Bose–Hubbard model on the stacked triangular lattice at filling 3/2

Each site of the infinite stacked triangular lattice (triangular layers directly above one another) holds any number of bosons, n = b†b. A site has 6 in-plane bonds and 2 interlayer bonds.
H = −Σ_in-plane K_ij − 0.1 Σ_interlayer K_ij + Σ u_i, with K_ij = b_i†b_j + h.c. and u = 10n(n − 1).
Bound e, the lowest energy per site at mean density ⟨n⟩ = 3/2.

Bounds and percentage ranges are rounded outwards (lower ends down, upper ends up), and the tail's coefficients down. Gaps and other percentages come from the printed numbers.

Anderson's bound writes H as a sum of overlapping cluster Hamiltonians h, each at least its lowest level. A chemical potential handles the density: replacing u by v = u − 11.5n shifts e by −17.25. Each h conserves N = Σ n, so small N can be diagonalized (levels at or near the minimum are rounded down, to certified floors). For the tail of large N, h is bounded by a sum of one-site floors, since ±K_ij ≤ n_i + n_j.
An in-plane bond has h = −K₁₂ + (5/31)(v₁ + v₂). On |2, 1⟩, |3, 0⟩ (symmetrized) it is [−269/62, −√3; −√3, 255/62]. For N = 0…4 the lowest levels are 0, −2.855, −4.666, −4.6799, −3.254. For whole n the floor is (50/31)n² − (277/62)n ≥ 3n − 263/31 on each end, so h ≥ 3N − 526/31, which is at least −1.9678 from N = 5 on.
An interlayer bond has 0.1 times the h of an in-plane bond.
So e ≥ 17.25 + 3 × (−4.6799) − 0.468 ≥ 2.742.

For the star of bonds around a site, let h be 0.55u − 9.39n at the centre, plus the mean of 0.43u − 6.89n − 3K over its 6 in-plane neighbours, plus the mean of 0.02u − 0.33n − 0.1K over its 2 interlayer neighbours. For N = 0…16 the lowest levels are 0, −9.569, −11.633, −13.404, −14.971, −16.36, −17.571, −18.578, −19.322, −19.788, −20.043, −20.232, −20.379, −20.4272, −20.413, −20.344, −20.188, and none is below −19.969 from there to N = 27. For whole n the floor is 5.5n² − 17.99n ≥ n − 15.98 on the centre, (43/60)n² − 2.365n ≥ n − 3.8634 on each of 6 tips and 0.1n² − 0.315n ≥ n − 4.305 on each of 2 tips, so h ≥ N − 47.7704, which is at least −19.7704 from N = 28 on. The stars add up to H with u replaced by u − 16.61n, so e ≥ 24.915 − 20.4272 ≥ 4.487.

Trial states bound e from above. The best Gutzwiller product of one-site states that was found has probabilities P(0), P(1), … ≈ 0.028, 0.492, 0.434, 0.045, 0.001, <0.001, … with |⟨b⟩| = 1.03. From its unrounded amplitudes, on-site energy 11.531 and hopping −6.547 give e ≤ 4.984. Products of clusters of 2 sites, holding 1/6 of the in-plane bonds, give 4.960. Those of 3 sites, holding 1/3 of the in-plane bonds, give 4.931. Those of 4 sites, holding 5/12 of the in-plane bonds, give 4.915.

In the table, a cluster's bonds first have equal weights within a class, each with its share of its ends. Then each u, n and bond gets its own weight. The chemical potential is optimized for every entry. Sectors up to the listed N (lower for a row's smaller clusters) are certified one by one, on symmetric states, which hold the lowest level by Perron–Frobenius. An asterisk means that the tail's floor is reached, so a higher N could do better. Gaps from the reweighted bounds to 4.915 are relative to T = 6.59, the size of the hopping energy in the cluster product.
clusters | sites | N ≤ | states in the largest sector | e ≥ (equal) | e ≥ (reweighted) | gap | seconds
bonds | 2, 2 | 24 | 13 | 2.742 | 2.742 | 33% | 0.2
triangles + interlayer bonds | 3, 2 | 8 | 10 | 3.804 | 3.807 | 17% | 0.09
two triangles on one bond + interlayer bonds | 4, 2 | 10 | 91 | 3.914 | 3.937 | 15% | 0.2
stars | 9 | 27 | 87883 | 4.456* | 4.496* | 6.4% | 160

For the stars, leaving the weights of n or of u unoptimized gives 4.479 or 4.468. With all weights free, also making equivalent sites agree on every P(n) up to n = 5 gives 4.500. Thus 4.500 ≤ e ≤ 4.915, and the Gutzwiller bound is too high by 1.0% to 7.4% of T.

With the hopping scaled by s, using reweighted two triangles on one bond + interlayer bonds:
s | e ≥ | Gutzwiller e ≤ | its largest |⟨b⟩|
1/4 | 8.791 | 9.098 | 0.82
1/2 | 7.333 | 7.936 | 0.91
3/4 | 5.700 | 6.548 | 0.98
5/4 | 2.076 | 3.287 | 1.06
3/2 | 0.140 | 1.487 | 1.09
2 | −3.896 | −2.331 | 1.13
As e is concave in s, the true hopping energy at s = 1 is at least (−3.896 − 4.915)/1 = −8.811 and at most (4.915 − 8.791)/0.75 = −5.168.